BC₃²²⁺ as a chain with a short middle bond: a lower bound from the local energy, built term by term

An electron moves around these fixed nuclei, with positions (x, y, z) in bohr:
  1: charge 5 at (0, 0, −0.483)
  2: charge 6 at (0, 0, −0.171)
  3: charge 6 at (0, 0, 0.069)
  4: charge 6 at (0, 0, 0.381)
E is the ground-state energy. In atomic units, without the constant repulsion between the nuclei, H = −∇²/2 + V, where V is the sum over the nuclei of −(charge)/(distance from the nucleus). Write Δ for ∇².
A variational calculation with many Gaussians gives E ≈ −72.62 (computed). The task is to prove a lower bound without a basis set.

Terms that are alike share a coefficient, and are written as sums:
  Σ is over all the nuclei
  Σ_A is over nucleus 1
  Σ_B is over nucleus 2
  Σ_C is over nucleus 3
  Σ_D is over nucleus 4
  Σ_K is over the pair (2, 3), 0.24 apart
  Σ_L is over the pair (1, 2), 0.31 apart
  Σ_M is over the pair (3, 4), 0.31 apart
Inside a sum, a is the electron's distance from the first nucleus and b from the second. So |∇a| = 1 and Δa = 2/a, and c = ∇a·∇b is the cosine of the angle between the directions to the two nuclei. Also r² = x² + y² + z².

The local energy of φ = exp(−S) is
  W = Hφ/φ = V + ΔS/2 − |∇S|²/2.
For any state ψ, integration by parts gives ⟨ψ|H − W|ψ⟩ = ∫|∇ψ − ψ∇φ/φ|²/2 ≥ 0, so E ≥ inf W (Barta's inequality). Here S must be finite inside the region. It may have cusps, but no kink across a surface, which would add a delta function to W. W is concave in the coefficients of S, so optimizing them is a convex problem with one constraint for each configuration, and only a few constraints are active. Adding a multiple of f to S changes W at the rate Δf/2 − ∇S·∇f. It can raise the best bound by at most its coefficient times the sum of these rates, weighted by the active constraints' Lagrange multipliers. Limits are for ε → 0⁺. Where W diverges, the constraint is that its leading coefficient is not negative, and the rates are those of that coefficient. The rates use the printed coefficients. Multipliers and optimized values are only computed. The multipliers add up to 1, apart from those where W diverges, and negligible ones are left out. “Proved” means that W ≥ the bound was verified for all configurations by interval arithmetic on boxes, with 1/r as a coordinate far away, and with each pole bounded through its coefficient. Proved bounds are rounded down, and the gaps and their percentages come from the bounds and E as printed.

Start with S = α Σ_A(a) + β Σ_B(a) + γ Σ_C(a) + δ Σ_D(a), a product of orbitals on all the nuclei. W's poles at the nuclei must not be negative, so α ≥ 5, β ≥ 6, γ ≥ 6 and δ ≥ 6. But far away all the ∇a are parallel, so |∇S|² tends to at least 529, and the best bound is only −529/2. S needs each cusp only near its own nucleus.

Each new term comes from a scan of simple ones, with additive constants sized from the variational calculation. Every candidate in turn is added, with all the coefficients roughly optimized, and one is picked by how close its bound comes to the computed E, with a penalty for a long formula. The other candidates shown are sampled afterwards, favouring those that gain, but leaving out any that beat it or nearly tie. Pairs of the candidates shown are tried too, though some may be skipped. A pair is kept only if it looks clearly better than those tried that include the term picked and have no tiny coefficient. The search also tries dropping a term that it added earlier. These tries are reported only when they are adopted.

Round 1. About 330 candidates are tried for a term ηf, including these:
  f = Σ_A(√(0.1 + a²)), Δf = Σ_A(3/√(0.1 + a²) − a²/((0.1 + a²)√(0.1 + a²))).
  f = Σ_L((a − b)²/(a + b)²), Δf = Σ_L(4(a − b)/(a(a + b)²) − 4(a − b)/(b(a + b)²) + 4(1 − c)/(a + b)² − 4(a − b)²/(a(a + b)³) − 4(a − b)²/(b(a + b)³) + 12(1 + c)(a − b)²/(a + b)⁴).
  f = Σ_L(ab/(a + b)), Δf = Σ_L(2a/(b(a + b)) + 2b/(a(a + b)) + 2c/(a + b) − 2a(2 + c)/(a + b)² − 2b(2 + c)/(a + b)² + 4ab(1 + c)/(a + b)³).
  f = ln(Σ(exp(−8a))), for which, with m for the sum, ∇m = Σ((−8 exp(−8a))∇a), Δm = Σ((64 − 16/a) exp(−8a)) and Δf = Δm/m − |∇m|²/m².
  f = Σ_A(ln(0.1 + a²)), Δf = Σ_A(6/(0.1 + a²) − 4a²/(0.1 + a²)²).
With all the coefficients optimized again:
  f | best η | bound
  Σ_A(√(0.1 + a²)) | no gain (meaning under about 1% of what is left to gain)
  Σ_L((a − b)²/(a + b)²) | −1.4 | −136.0
  Σ_L(ab/(a + b)) | 18 | −158.2
  ln(Σ(exp(−8a))) | −0.73 | −75.3
  Σ_A(ln(0.1 + a²)) | no gain
Keep ln(Σ(exp(−8a))), so that S = α Σ_A(a) + β Σ_B(a) + γ Σ_C(a) + δ Σ_D(a) + η ln(Σ(exp(−8a))).
With η = −0.73, δ = 1.3, γ = 1.31, β = 1.5 and α = 1, E ≥ −75.4 is proved, which leaves a gap of 2.8 to the computed E.
At the optimum, the active constraints are:
  (1) (0.134, 0, −0.039), 0.17 from nucleus 3: multiplier 0.66
  (2) (0, 0, −0.236), 0.065 from nucleus 2: multiplier 0.13
  (3) (0, 0, 0.51), 0.13 from nucleus 4: multiplier 0.11
  (4) (0, 0, 0.12), 0.051 from nucleus 3: multiplier 0.1

Round 2. About 280 candidates are tried for a term ζf, including these:
  f = ln(0.2 Σ_A(exp(−5a)) + Σ_B(exp(−5a)) + Σ_C(exp(−5a)) + Σ_D(exp(−5a))).
  f = Σ_L(ab/(a + b)).
  f = ln(0.2 Σ_A(exp(−6a)) + Σ_B(exp(−6a)) + Σ_C(exp(−6a)) + Σ_D(exp(−6a))).
  f = ln(10 Σ_A(exp(−6a)) + Σ_B(exp(−6a)) + Σ_C(exp(−6a)) + Σ_D(exp(−6a))).
With all the coefficients optimized again:
  f | rates at (1), (2), (3), (4) | weighted sum | best ζ | bound
  ln(0.2 Σ_A(exp(−5a)) + Σ_B(exp(−5a)) + Σ_C(exp(−5a)) + Σ_D(exp(−5a))) | 4.6, −24, 22, −38 | −1.5 | −0.69 | −74.73
  Σ_L(ab/(a + b)) | −0.067, 2.5, −5.0, −2.2 | −0.49 | −0.89 | −75.03
  ln(0.2 Σ_A(exp(−6a)) + Σ_B(exp(−6a)) + Σ_C(exp(−6a)) + Σ_D(exp(−6a))) | 6.7, −33, 25, −48 | −1.9 | −0.59 | −74.63
  ln(10 Σ_A(exp(−6a)) + Σ_B(exp(−6a)) + Σ_C(exp(−6a)) + Σ_D(exp(−6a))) | 8.4, −43, 26, −33 | −0.49 | no gain
Keep ln(0.2 Σ_A(exp(−6a)) + Σ_B(exp(−6a)) + Σ_C(exp(−6a)) + Σ_D(exp(−6a))), so that S = α Σ_A(a) + β Σ_B(a) + γ Σ_C(a) + δ Σ_D(a) + η ln(Σ(exp(−8a))) + ζ ln(0.2 Σ_A(exp(−6a)) + Σ_B(exp(−6a)) + Σ_C(exp(−6a)) + Σ_D(exp(−6a))).
With ζ = −0.6, η = −0.341, δ = 1, γ = 1.37, β = 1.07 and α = 1.01, E ≥ −74.7 is proved, which leaves a gap of 2.1.
At the optimum, the active constraints are:
  (1) (0.15, 0, −0.01), 0.17 from nucleus 3: multiplier 0.74
  (2) (0, 0, 0.126), 0.057 from nucleus 3: multiplier 0.11
  (3) (0, 0, −0.58), 0.097 from nucleus 1: multiplier 0.07
  (4) (0, 0, −0.205), 0.034 from nucleus 2: multiplier 0.06
  (5) (0.05, 0, 0.12), 0.071 from nucleus 3: multiplier 0.02

Round 3. About 270 candidates are tried for a term κf, including these:
  f = Σ_K(a/(0.5 + b)), Δf = Σ_K(2/(a(0.5 + b)) − 2a/(b(0.5 + b)²) − 2c/(0.5 + b)² + 2a/(0.5 + b)³).
  f = √(0.1 + r²), Δf = 3/√(0.1 + r²) − r²/((0.1 + r²)√(0.1 + r²)).
  f = Σ_M((a − b)³), Δf = Σ_M(−6a²/b + 30a + 6b²/a − 30b − 12ac + 12bc).
  f = Σ_C(ln(0.1 + a²)), Δf = Σ_C(6/(0.1 + a²) − 4a²/(0.1 + a²)²).
With all the coefficients optimized again:
  f | rates at (1), (2), (3), (4), (5) | weighted sum | best κ | bound
  Σ_K(a/(0.5 + b)) | −0.14, −18, −4.9, 26, −11 | −1.1 | −0.10 | −74.56
  √(0.1 + r²) | 0.88, 1.8, −7.8, −0.72, 1.7 | 0.29 | 1.7 | −74.24
  Σ_M((a − b)³) | −0.43, −2.3, 0.15, 0.57, −1.9 | −0.56 | −1.6 | −74.17
  Σ_C(ln(0.1 + a²)) | 2.7, 21, −24, −13, 18 | 2.2 | 0.28 | −74.34
Keep Σ_M((a − b)³), so that S = α Σ_A(a) + β Σ_B(a) + γ Σ_C(a) + δ Σ_D(a) + η ln(Σ(exp(−8a))) + ζ ln(0.2 Σ_A(exp(−6a)) + Σ_B(exp(−6a)) + Σ_C(exp(−6a)) + Σ_D(exp(−6a))) + κ Σ_M((a − b)³).
With κ = −1.6, ζ = −0.6, η = −0.342, δ = 0.6, γ = 1.7, β = 1.09 and α = 1, E ≥ −74.24 is proved, which leaves a gap of 1.6.
At the optimum, the active constraints are:
  (1) (0.12, 0, −0.05), 0.17 from nuclei 2 and 3: multiplier 0.54
  (2) (0.136, 0, 0.146), 0.16 from nucleus 3: multiplier 0.32
  (3) (0, 0, −0.57), 0.087 from nucleus 1: multiplier 0.09
  (4) (0, 0, −0.21), 0.039 from nucleus 2: multiplier 0.05
  (5) (ε, 0, 0.069), on nucleus 3: εW → γ − 6.45η − 4.29ζ + 0.292κ − 6 (to three digits), multiplier 0.82

Round 4. About 250 candidates are tried for a term νf, including these:
  f = 1/Σ(a), for which, with m for the sum, ∇m = Σ((1)∇a), Δm = Σ(2/a) and Δf = 2|∇m|²/m³ − Δm/m².
  f = Σ_L(b/(0.5 + a)), Δf = Σ_L(2/(b(0.5 + a)) − 2b/(a(0.5 + a)²) − 2c/(0.5 + a)² + 2b/(0.5 + a)³).
  f = ln(5 Σ_A(exp(−6a)) + Σ_B(exp(−6a)) + Σ_C(exp(−6a)) + Σ_D(exp(−6a))).
  f = Σ_M(ln(0.1 + (a − b)²)), Δf = Σ_M(4(a − b)/(a(0.1 + (a − b)²)) − 4(a − b)/(b(0.1 + (a − b)²)) + 4(1 − c)/(0.1 + (a − b)²) + 8(a − b)²(c − 1)/(0.1 + (a − b)²)²).
  f = Σ_M(ln(0.03 + (a − b)²)), Δf = Σ_M(4(a − b)/(a(0.03 + (a − b)²)) − 4(a − b)/(b(0.03 + (a − b)²)) + 4(1 − c)/(0.03 + (a − b)²) + 8(a − b)²(c − 1)/(0.03 + (a − b)²)²).
  f = ln(0.03 Σ_A(exp(−6a)) + Σ_B(exp(−6a)) + Σ_C(exp(−6a)) + Σ_D(exp(−6a))).
With all the coefficients optimized again:
  f | rates at (1), (2), (3), (4), (5) | weighted sum | best ν | bound
  1/Σ(a) | −0.40, 4.3, 7.9, −11, −0.82 | 0.65 | 0.086 | −74.14
  Σ_L(b/(0.5 + a)) | 0.75, −2.3, −16, 24, 0 | −0.57 | −0.79 | −73.84
  ln(5 Σ_A(exp(−6a)) + Σ_B(exp(−6a)) + Σ_C(exp(−6a)) + Σ_D(exp(−6a))) | 4.88, 13.6, −2.53, −55.6, −3.81 | 0.86 | 0.090 | −74.09
  Σ_M(ln(0.1 + (a − b)²)) | −2.7, 23, −1.6, −6.0, −3.2 | 2.8 | 0.032 | −74.10
  Σ_M(ln(0.03 + (a − b)²)) | −5.9, 42, −2.5, −9.3, −4.9 | 5.5 | 0.027 | −74.07
  ln(0.03 Σ_A(exp(−6a)) + Σ_B(exp(−6a)) + Σ_C(exp(−6a)) + Σ_D(exp(−6a))) | 2.4, 11, 43, −78, −4.3 | 1.3 | 0.40 | −73.71
Keep ln(0.03 Σ_A(exp(−6a)) + Σ_B(exp(−6a)) + Σ_C(exp(−6a)) + Σ_D(exp(−6a))), so that S = α Σ_A(a) + β Σ_B(a) + γ Σ_C(a) + δ Σ_D(a) + η ln(Σ(exp(−8a))) + ζ ln(0.2 Σ_A(exp(−6a)) + Σ_B(exp(−6a)) + Σ_C(exp(−6a)) + Σ_D(exp(−6a))) + κ Σ_M((a − b)³) + ν ln(0.03 Σ_A(exp(−6a)) + Σ_B(exp(−6a)) + Σ_C(exp(−6a)) + Σ_D(exp(−6a))).
With ν = 0.4, κ = −2, ζ = −1.6, η = 0.03, δ = 0.3, γ = 1.64, β = 0.73 and α = 0.96, E ≥ −73.75 is proved, which leaves a gap of 1.1.

Round 5. The term ln(Σ(exp(−8a))) now adds little, as the others alone can reach −73.73.
Drop it, so that S = α Σ_A(a) + β Σ_B(a) + γ Σ_C(a) + δ Σ_D(a) + ζ ln(0.2 Σ_A(exp(−6a)) + Σ_B(exp(−6a)) + Σ_C(exp(−6a)) + Σ_D(exp(−6a))) + κ Σ_M((a − b)³) + ν ln(0.03 Σ_A(exp(−6a)) + Σ_B(exp(−6a)) + Σ_C(exp(−6a)) + Σ_D(exp(−6a))).
With ν = 0.35, κ = −2, ζ = −1.5, δ = 0.3, γ = 1.66, β = 0.76 and α = 0.94, E ≥ −73.75 is proved, which leaves a gap of 1.1.
At the optimum, the active constraints are:
  (1) (0.11, 0, −0.15), 0.11 from nucleus 2: multiplier 0.507
  (2) (0.154, 0, 0.111), 0.16 from nucleus 3: multiplier 0.48
  (3) (0, 0, −0.56), 0.077 from nucleus 1: multiplier 0.01
  (4) (0, 0, −0.186), 0.015 from nucleus 2: multiplier 0.003
  (5) (ε, 0, 0.069), on nucleus 3: εW → γ − 4.29ζ + 0.292κ − 4.31ν − 6 (to three digits), multiplier 1.3

Round 6. About 290 candidates are tried for a term ηf, including these:
  f = Σ_C(1/(0.03 + a²)), Δf = Σ_C(8a²/(0.03 + a²)³ − 6/(0.03 + a²)²).
  f = Σ_M((a − b)⁴), Δf = Σ_M(8(a − b)³/a − 8(a − b)³/b + 24(1 − c)(a − b)²).
  f = Σ_K(a/(0.5 + b)).
  f = Σ_M(ln(0.1 + (a − b)²)).
With all the coefficients optimized again:
  f | rates at (1), (2), (3), (4), (5) | weighted sum | best η | bound
  Σ_C(1/(0.03 + a²)) | 250, 440, 77, 430, 0 | 340 | 0.0016 | −73.42
  Σ_M((a − b)⁴) | −0.034, 0.25, −0.064, −0.26, −0.12 | −0.055 | −7.0 | −73.43
  Σ_K(a/(0.5 + b)) | 3.1, −3.4, −4.9, 76, −0.96 | −1.1 | −0.22 | −73.52
  Σ_M(ln(0.1 + (a − b)²)) | −2.1, 16, −1.7, −6.8, −3.2 | 2.4 | 0.047 | −73.61
Keep Σ_C(1/(0.03 + a²)), so that S = α Σ_A(a) + β Σ_B(a) + γ Σ_C(a) + δ Σ_D(a) + ζ ln(0.2 Σ_A(exp(−6a)) + Σ_B(exp(−6a)) + Σ_C(exp(−6a)) + Σ_D(exp(−6a))) + κ Σ_M((a − b)³) + ν ln(0.03 Σ_A(exp(−6a)) + Σ_B(exp(−6a)) + Σ_C(exp(−6a)) + Σ_D(exp(−6a))) + η Σ_C(1/(0.03 + a²)).
With η = 0.0016, ν = 0.5, κ = −1.9, ζ = −1.63, δ = 0.36, γ = 1.805, β = 0.86 and α = 1, E ≥ −73.45 is proved, which leaves a gap of 0.83.

In all, S = Σ_A(a) + 0.86 Σ_B(a) + 1.805 Σ_C(a) + 0.36 Σ_D(a) − 1.63 ln(0.2 Σ_A(exp(−6a)) + Σ_B(exp(−6a)) + Σ_C(exp(−6a)) + Σ_D(exp(−6a))) − 1.9 Σ_M((a − b)³) + 0.5 ln(0.03 Σ_A(exp(−6a)) + Σ_B(exp(−6a)) + Σ_C(exp(−6a)) + Σ_D(exp(−6a))) + 0.0016 Σ_C(1/(0.03 + a²))
gives E ≥ −73.45. The gap is 1.1% of the binding energy, −E.